One electron on the bare nuclei of C₄H₁₀O (SMILES CC(C)CO)

The 15 nuclei of C₄H₁₀O are fixed by this idealized Z-matrix, in bohr and degrees:
C1
C2 C1 2.9
C3 C2 2.9 C1 110
C4 C2 2.9 C1 110 C3 −125
O5 C4 2.7 C2 110 C1 −175
H6 C1 2.05 C2 111 C3 −60
H7 C1 2.05 C2 111 C3 180
H8 C1 2.05 C2 111 C3 60
H9 C2 2.05 C1 109 H6 60
H10 C3 2.05 C2 111 C1 175
H11 C3 2.05 C2 111 C1 55
H12 C3 2.05 C2 111 C1 −65
H13 C4 2.05 C2 111 C1 −55
H14 C4 2.05 C2 111 C1 65
H15 O5 1.85 C4 107 C2 180
One nonrelativistic electron in ℝ³ has H = −½Δ − Σ Zᵢ/rᵢ in atomic units. We enclose the deepest levels of this ion, C₄H₁₀O⁴¹⁺.

Bounds are rounded outwards (lower ones down, upper ones up). Percentages come from the printed numbers.

Near a nucleus Z, the other 14 attract by Φ + U₁ + U₂ + …, where the multipole Uₗ has the angular mean square (Mₗrˡ)²/(2l+1), so M₁ is the field. Its 1s level should be near e = −Z²/2 − Φ. Distances are shown rounded, but all sums use them unrounded.
C1: Φ = 6/2.9 + 2×6/4.75 + 8/7.13 + 3×1/2.05 + 1/4.06 + 1/6.55 + 2×1/5.15 + 2×1/5.30 + 1/8.43 ≈ 8.464, so e ≈ −26.464. The fields, 0.71 from C2, 0.27 from C3, 0.27 from C4, 0.24 from H6 and 10 more, combine to M₁ = 1.23; M₂ = 0.235 and M₃ = 0.193.
C2: Φ = 3×6/2.9 + 8/4.59 + 8×1/4.11 + 1/2.05 + 1/6.17 ≈ 10.548, so e ≈ −28.548. The fields, 0.71 from C1, 0.71 from C3, 0.71 from C4, 0.38 from O5 and 10 more, combine to M₁ = 0.648; M₂ = 0.224 and M₃ = 0.242.
C3: Φ = 6/4.75 + 6/2.9 + 6/4.83 + 8/5.63 + 2×1/5.22 + 1/6.55 + 1/4.07 + 3×1/2.05 + 1/6.61 + 1/5.30 + 1/7.29 ≈ 8.716, so e ≈ −26.716. The fields, 0.71 from C2, 0.27 from C1, 0.26 from C4, 0.25 from O5 and 10 more, combine to M₁ = 1.24; M₂ = 0.224 and M₃ = 0.190.
C4: Φ = 6/4.75 + 6/2.9 + 6/4.83 + 8/2.7 + 1/6.55 + 1/5.15 + 2×1/5.30 + 1/3.97 + 1/5.35 + 1/6.61 + 2×1/2.05 + 1/3.69 ≈ 10.097, so e ≈ −28.097. The fields, 1.1 from O5, 0.71 from C2, 0.27 from C1, 0.26 from C3 and 10 more, combine to M₁ = 1.06; M₂ = 0.340 and M₃ = 0.268.
O5: Φ = 6/7.13 + 6/4.59 + 6/5.63 + 6/2.7 + 1/8.66 + 1/7.62 + 1/7.81 + 1/4.90 + 1/5.09 + 1/7.50 + 1/6.32 + 2×1/3.87 + 1/1.85 ≈ 7.561, so e ≈ −39.561. The fields, 0.82 from C4, 0.29 from H15, 0.28 from C2, 0.19 from C3 and 10 more, combine to M₁ = 1.40; M₂ = 0.384 and M₃ = 0.166.

Cutting space into disjoint balls and their exterior, with Neumann conditions, lowers every level. For a nucleus alone in a ball of radius d, the slopes of hydrogen's regular s and p solutions at Zd give floors, in units of Z²: O (d = 1) has its first two levels above −0.501×64 and −0.159×64; C (d = 0.9) has its first two levels above −0.504×36 and −0.183×36; H (d = 0.6) has no level under −2.557. In C2's ball the others attract by at most Σ Z/(distance − 0.9) ≈ 3×6/2 + 8/3.69 + 8×1/3.21 + 1/1.15 + 1/5.27, which rounds up to 14.8. The exterior's potential is harmonic, so it is lowest on some ball's surface. For each ball, here are that attraction, the floors under its first two levels, and the floor under the potential on its surface.
ball | others | first | second | surface
C1 | 11.6 | −29.8 | −18.2 | −18.3
C2 | 14.8 | −33.0 | −21.4 | −21.5
C3 | 11.9 | −30.1 | −18.5 | −18.6
C4 | 14.3 | −32.5 | −20.9 | −21.0
O5 | 10.7 | −42.8 | −20.9 | −18.7
H9 (the worst H) | 13.3 | −15.9 | – | −15.0
So at most 5 levels lie under ρ = −21.5, set by C2's surface, and the ground energy is at least −42.8, against −882 for the united atom.

With that count, Temple's lower bound lies about σ²/(−21.5 − e) under the energy of a trial function with variance σ². A plain 1s has σ² ≈ M₁²/Z² + 9M₂²/2Z⁴ + 45M₃²/Z⁶. The factor 1 + Σ Uₗ(1/(lZ²) + r/((l+1)Z)), over l ≤ L, cancels those multipoles and gains about 9M₁²/4Z⁴ + 15M₂²/2Z⁶ + 525M₃²/8Z⁸.
C1: σ² ≈ 1.23²/36 + 0.235²/288 + 0.193²/1037 ≈ 0.042, and with every remainder bounded it is at most 0.043, costing 0.043/4.96 = 0.0087. Polarizing gains 0.0026 + 8.9×10⁻⁶ + 1.5×10⁻⁶, and leaves σ² ≤ 0.00047, 0.00013, 7.8×10⁻⁵ for L = 1, 2, 3.
C2: σ² ≈ 0.648²/36 + 0.224²/288 + 0.242²/1037 ≈ 0.012, and with every remainder bounded it is at most 0.013, costing 0.013/7.05 = 0.0018. Polarizing gains 0.00073 + 8.1×10⁻⁶ + 2.3×10⁻⁶, and leaves σ² ≤ 0.00025, 7.7×10⁻⁵, 1.1×10⁻⁵ for L = 1, 2, 3.
C3: σ² ≈ 1.24²/36 + 0.224²/288 + 0.190²/1037 ≈ 0.043, and with every remainder bounded it is at most 0.043, costing 0.043/5.22 = 0.0082. Polarizing gains 0.0027 + 8.1×10⁻⁶ + 1.4×10⁻⁶, and leaves σ² ≤ 0.00044, 0.00013, 7.8×10⁻⁵ for L = 1, 2, 3.
C4: σ² ≈ 1.06²/36 + 0.340²/288 + 0.268²/1037 ≈ 0.032, and with every remainder bounded it is at most 0.032, costing 0.032/6.60 = 0.0048. Polarizing gains 0.0020 + 1.9×10⁻⁵ + 2.8×10⁻⁶, and leaves σ² ≤ 0.00055, 0.00014, 4.7×10⁻⁵ for L = 1, 2, 3.
O5: σ² ≈ 1.40²/64 + 0.384²/910 + 0.166²/5825 ≈ 0.031, and with every remainder bounded it is at most 0.031, costing 0.031/18.1 = 0.0017. Polarizing gains 0.0011 + 4.2×10⁻⁶ + 1.1×10⁻⁷, and leaves σ² ≤ 0.00023, 1.6×10⁻⁵, 9.7×10⁻⁶ for L = 1, 2, 3.

Lehmann's method treats the 5 functions together: if (H−λ)(H−ρ) is negative on the span of m of them, m levels lie between λ and ρ. Terms between sites are bounded by Cauchy–Schwarz. This and Ritz's upper bounds take 0.8 s of interval arithmetic. The table has each level's enclosure without polarization, its widths before rounding as L grows, and the best enclosure.
level | near | L=0 | widths at L=1, 2, 3 | best | width/Φ
1 | O5 | [−39.5629, −39.5611] | 1×10⁻⁵, 8×10⁻⁷, 5×10⁻⁷ | [−39.5622507, −39.5622501] | 8×10⁻⁶%
2 | C2 | [−28.5494, −28.5476] | 3×10⁻⁵, 1×10⁻⁵, 2×10⁻⁶ | [−28.548381, −28.548379] | 2×10⁻⁵%
3 | C4 | [−28.1015, −28.0965] | 8×10⁻⁵, 2×10⁻⁵, 7×10⁻⁶ | [−28.098544, −28.098535] | 9×10⁻⁵%
4 | C3 | [−26.7243, −26.7159] | 8×10⁻⁵, 2×10⁻⁵, 1×10⁻⁵ | [−26.71865, −26.71862] | 0.0003%
5 | C1 | [−26.4724, −26.4637] | 9×10⁻⁵, 2×10⁻⁵, 1×10⁻⁵ | [−26.46643, −26.46640] | 0.0004%

The C levels spread over at least 2.08, from C2 up to C1. To more digits C3's e is in [−26.7159606, −26.7159605], so level 4 lies between 0.00265 and 0.00269 below it. The balls' −42.8 was 8.2% too low.